Two qubits with XX coupling, and one mode with longitudinal coupling

With Pauli matrices X, Y, Z and an untruncated oscillator a, in units of a's quantum,
H = 0.25(Z₁ + Z₂) + 0.5X₁X₂ + a†a + 0.8Z₁(a + a†).
Bound the ground energy E from below, by sums of squares and by constraints on the ground state's moments.

Bounds are rounded outwards (lower ones down, upper ones up). Gaps and percentages come from the printed numbers, unless stated otherwise.

H is real and commutes with Z₁Z₂. A Ritz state with up to 10 quanta gives E ≤ −1.22848570, which is S ≈ 0.521 below the uncoupled level at −0.707. Dropping the square A†A with A = 0.8Z₁ + a leaves −0.64 + 0.25(Z₁ + Z₂) + 0.5X₁X₂, so E ≥ −1.3472, a gap of 0.23 S.

Any other squares A†A may be dropped too, if what remains acts on the qubits alone. Letting A combine a, a† and qubit operators of the same symmetry gives −1.2423, closing 88% of that gap. Further terms in A, the best pair first, with the runners-up in brackets:
Z₁a and Z₁a†: −1.2312, 98% closed (in their place, the pair with Z₂a would reach about −1.2312 and that with X₁X₂a −1.2364).
X₁X₂a and X₁X₂a†: −1.22887, 99.7% closed (in their place, the pair with iY₁X₂a would reach about −1.22887 and that with iX₁Y₂a −1.22887).

Pruned and rounded, such a certificate is H = R + Σ Qᵢⱼvᵢ†vⱼ, with Q positive semidefinite and given by its lower triangle:
v = (1, Z₁, iY₁X₂, Z₁Z₂, a, a†, Z₁a, Z₁a†),
Q = [0.002; 0, 0.786; 0, 0.25, 0.09; 0, 0.125, 0.068, 0.114; 0, 0.499, 0.108, −0.089, 0.625; 0, 0.301, 0.108, 0.089, 0.118, 0.135; 0, −0.289, −0.102, −0.078, −0.125, −0.125, 0.12; 0, 0.289, 0.102, 0.078, 0.125, 0.125, −0.118, 0.12].
Expanding reproduces H's terms with oscillators, here up to adjoints:
Z₁a: 0.499 + 0.301 = 0.8
a†a: 0.625 + 0.135 + 0.12 + 0.12 = 1
a: −0.289 + 0.289 = 0
Z₂a: −0.078 + 0.078 = 0
X₁X₂a: −0.102 + 0.102 = 0
iY₁X₂a: −0.108 + 0.108 = 0
Z₁Z₂a: −0.089 + 0.089 = 0
a²: 0.118 − 0.118 = 0
Z₁a²: 0.125 − 0.125 = 0
Z₁a†a: −2·0.125 + 2·0.125 = 0
What remains is R = −1.247, so E ≥ −1.247. This short version closes 84% of the first gap.

Allowing every A that is linear in the oscillator is the same as minimizing ⟨H⟩ over moments of degree 2 with all ⟨A†A⟩ ≥ 0, and gives −1.22887. An eigenstate also has ⟨[H, O]⟩ = 0, which that optimum violates. Of the most violated cases, these four gain most, with shares from unrounded bounds:
[H, X₁X₂a] = 0.8iY₁X₂ − X₁X₂a + 0.5i(X₁Y₂a + Y₁X₂a) + 1.6i(Y₁X₂a² + Y₁X₂a†a) has the mean 0.016. Imposed alone, it closes 12% of what is left.
[H, Y₁Y₂a] = −0.8iX₁Y₂ − 0.5i(X₁Y₂a + Y₁X₂a) − Y₁Y₂a − 1.6i(X₁Y₂a² + X₁Y₂a†a) has the mean −0.016. Imposed alone, it closes 12% of what is left.
[H, Z₁a²] = −1.6a − 2Z₁a² − iY₁X₂a² has the mean −0.011. Imposed alone, it closes 4.1% of what is left.
[H, Z₂a²] = −1.6Z₁Z₂a − 2Z₂a² − iX₁Y₂a² has the mean −0.011. Imposed alone, it closes 4.1% of what is left.
A ground state has ⟨O†[H, O]⟩ ≥ 0 as well, since O cannot lower its energy. One case limits the fourth moment:
O = a²: ⟨1.6Z₁a†²a + 2a†²a²⟩ ≤ 0.

In the table O runs over the products whose commutator fits the degree, and ⟨Oᵢ†[H, Oⱼ]⟩ is a positive matrix.
constraints | moments | lower bound | gap/S | time
degree 2: squares | 27 | −1.22887 | 7.4e-4 | 10 ms
and [H, O] | 27 | −1.22867 | 3.5e-4 | 10 ms
and O†[H, O] | 27 | −1.22867 | 3.5e-4 | 40 ms
degree 4: squares alone | 65 | −1.22887 | 7.4e-4 | 40 ms
and O†[H, O] for O = a² | 65 | −1.228531 | 8.7e-5 | 30 ms
and [H, O] | 65 | −1.228513 | 5.2e-5 | 40 ms
and O†[H, O] | 65 | −1.22848572* | 3.8e-8 | 0.1 s
*Proved, but the solver was too inaccurate to tell whether these constraints give more.
Squares of degree 4 alone gain nothing, as their quartic terms cannot cancel. The solver's residuals are bounded with the ground state's ‖aᵏψ‖ ≤ 0.8ᵏ, which follows from taking those powers for O. Maximizing ⟨H⟩ under the last row's constraints gives E ≤ −1.2284857 with no trial state.

With ⟨H⟩ held below the Ritz bound, the sixth row encloses these moments of the equal mixture of ground states:
moment | first row's optimum (uncertified) | proved
⟨Z₁⟩ | −0.914 | [−0.9165, −0.9163]
⟨Z₂⟩ | −0.914 | [−0.9165, −0.9163]
⟨X₁X₂⟩ | −0.349 | [−0.3475, −0.3473]
⟨Z₁a⟩ | −0.719 | [−0.7184, −0.7183]
⟨a²⟩ | 0.575 | [0.5746, 0.5748]
⟨a†a⟩ | 0.552 | [0.5526, 0.5529]